Ground-state bootstrap of a Kerr oscillator with one-photon driving

A bosonic mode a has, with no cut-off on the number of quanta,
  H = a†²a² − 4a†a + 2(a† + a) − 0.1(a†³a + a†a³).
Bound its lowest eigenvalue E₀ on both sides.

Bounds, including derived ones, are rounded outwards (lower ones down, upper ones up). Widths and growth factors come from the printed numbers, and keep two significant digits.

Means are taken in a ground state, averaged over complex conjugation, so they are real. The equation of motion is
  [a, H] = −0.3a†²a + 2a†a² − 0.1a³ − 4a + 2
For y(m, n) = ⟨a†ᵐaⁿ⟩, stationarity is the recursion
  −0.1(m − 3n) y(m + 2, n) + 2(m − n) y(m + 1, n + 1) − 0.1(3m − n) y(m, n + 2) + 0.3n(n − 1) y(m + 1, n − 1) + (m − n)(m + n − 5) y(m, n) − 0.3m(m − 1) y(m − 1, n + 1) − 2n y(m, n − 1) + 2m y(m − 1, n) + 0.1n(n − 2)(n − 1) y(m, n − 2) − 0.1m(m − 2)(m − 1) y(m − 2, n) = 0
Some of its first cases, as ⟨[O, H]⟩ = 0, are
  O = a: −0.1⟨a³⟩ + 1.7⟨a†a²⟩ − 4⟨a⟩ + 2 = 0
  O = a²: −0.2⟨a⁴⟩ + 4⟨a†a³⟩ − 0.6⟨a†²a²⟩ − 6⟨a²⟩ − 0.6⟨a†a⟩ + 4⟨a⟩ = 0
  O = a†a²: 0.1⟨a†a⁴⟩ + 1.5⟨a†²a³⟩ − 2.6⟨a†a²⟩ − 2⟨a²⟩ + 4⟨a†a⟩ = 0
  O = a³: −0.3⟨a⁵⟩ + 6⟨a†a⁴⟩ − 0.9⟨a†²a³⟩ − 6⟨a³⟩ − 1.8⟨a†a²⟩ + 6⟨a²⟩ − 0.6⟨a⟩ = 0
No operator lowers the ground energy, so ⟨O†[H, O]⟩ ≥ 0:
  O = a: 0.4⟨a†a³⟩ − 2⟨a†²a²⟩ + 4⟨a†a⟩ − 2⟨a⟩ ≥ 0
  O = a†: −0.4⟨a†a³⟩ + 2⟨a†²a²⟩ − 0.6⟨a²⟩ + 2⟨a⟩ − 4 ≥ 0
  O = a†a: 0.4⟨a†a³⟩ − 2⟨a⟩ ≥ 0
  O = a²: 0.8⟨a†²a⁴⟩ − 4⟨a†³a³⟩ + 0.6⟨a†a³⟩ + 6⟨a†²a²⟩ − 4⟨a†a²⟩ ≥ 0
  O = a†²: −0.8⟨a†²a⁴⟩ + 4⟨a†³a³⟩ − 4.6⟨a†a³⟩ + 18⟨a†²a²⟩ + 4⟨a†a²⟩ − 4.8⟨a²⟩ + 8⟨a⟩ − 12 ≥ 0

For a short certificate, H equals −13 + v†Gv, where the positive pivots of G's Gaussian elimination show that it is a sum of squares:
  v = (a², a†a, a, a†, 1), G = [0.0989, −0.1, 0.2568, 0, 0.5138; −0.1, 0.9011, −0.9003, 0.6435, −3.307; 0.2568, −0.9003, 1.1917, −0.5138, 3.59; 0, 0.6435, −0.5138, 0.5212, −2.2335; 0.5138, −3.307, 3.59, −2.2335, 12.4788], pivots ≈ 0.099, 0.80, 0.012, 0.0034, 0.040
So E₀ ≥ −13.

By themselves, squares O†O with O above degree 2 add nothing, since their leading terms can't cancel. They count in the rows that impose both ⟨O†O⟩ ≥ 0 and ⟨O†[H, O]⟩ ≥ 0. The table has the least and greatest ⟨H⟩ that the constraints allow, for all O up to a degree, from exactly checked semidefinite duals. The width between them is relative to 1.03, the best upper bound's gain over the best coherent state, whose energy is about −11.763.

constraints | free moments | lower | upper | width | seconds
squares only | 8 | −12.7984 | none | — | 0.01
both, degree 2 | 9 | −12.7984 | −5.647 | 6.9 | 0.03
both, degree 3 | 12 | −12.792651 | −12.782 | 0.010 | 0.06
both, degree 4 | 15 | −12.79260795 | −12.792577 | 3.0×10⁻⁵ | 0.09
both, degree 5 | 18 | −12.79260795 | −12.79260794 | 9.7×10⁻⁹ | 0.2

A trial state with 70 oscillator states gives E₀ ≤ −12.79260794. With constraints left out at degree 3, each bound's distance from the opposite end of the best interval, [−12.79260795, −12.79260794], grows by the factor in brackets:

restriction | lower | upper
O above degree 2 only annihilates | −12.7941 (×35) | −8.887 (×370)
O above degree 2 has at most one creation operator | −12.7938 (×28) | −11.385 (×130)
⟨O†[H, O]⟩ ≥ 0 only to degree 2, stationarity kept | −12.79286 (×5.9) | −11.759 (×97)
⟨O†O⟩ only to degree 2 | −12.7952 (×60) | −12.733 (×5.6)

With ⟨H⟩ at most the trial state's energy, the constraints bound other means, beside uncertified values.

mean of | certified at degree 3 | an optimum with squares only
a†a | [3.41864, 3.41881] | 3.42
a†²a² | [9.61078, 9.61170] | 9.60
a† + a | [−3.55617, −3.55599] | −3.55
a†² + a² | [5.46624, 5.46654] | 5.45

The best coherent state, rounded to a = −1.8, gives E₀ ≤ −11.761. On the Fock states |2⟩, |3⟩, |4⟩, |5⟩, |6⟩,
  H = [−6, 2√3, −0.4√3, 0, 0; 2√3, −6, 4, −0.6√5, 0; −0.4√3, 4, −4, 2√5, −0.4√30; 0, −0.6√5, 2√5, 0, 2√6; 0, 0, −0.4√30, 2√6, 6],
and the vector (−0.64, 1, −0.87, 0.52, −0.24) gives E₀ ≤ −12.38. The ratio ⟨a†²a²⟩/⟨a†a⟩² is in [0.8222, 0.8225], so the number distribution is narrower than Poisson's. The variance of a + a† is in [0.6571, 0.6591], below the vacuum's 1.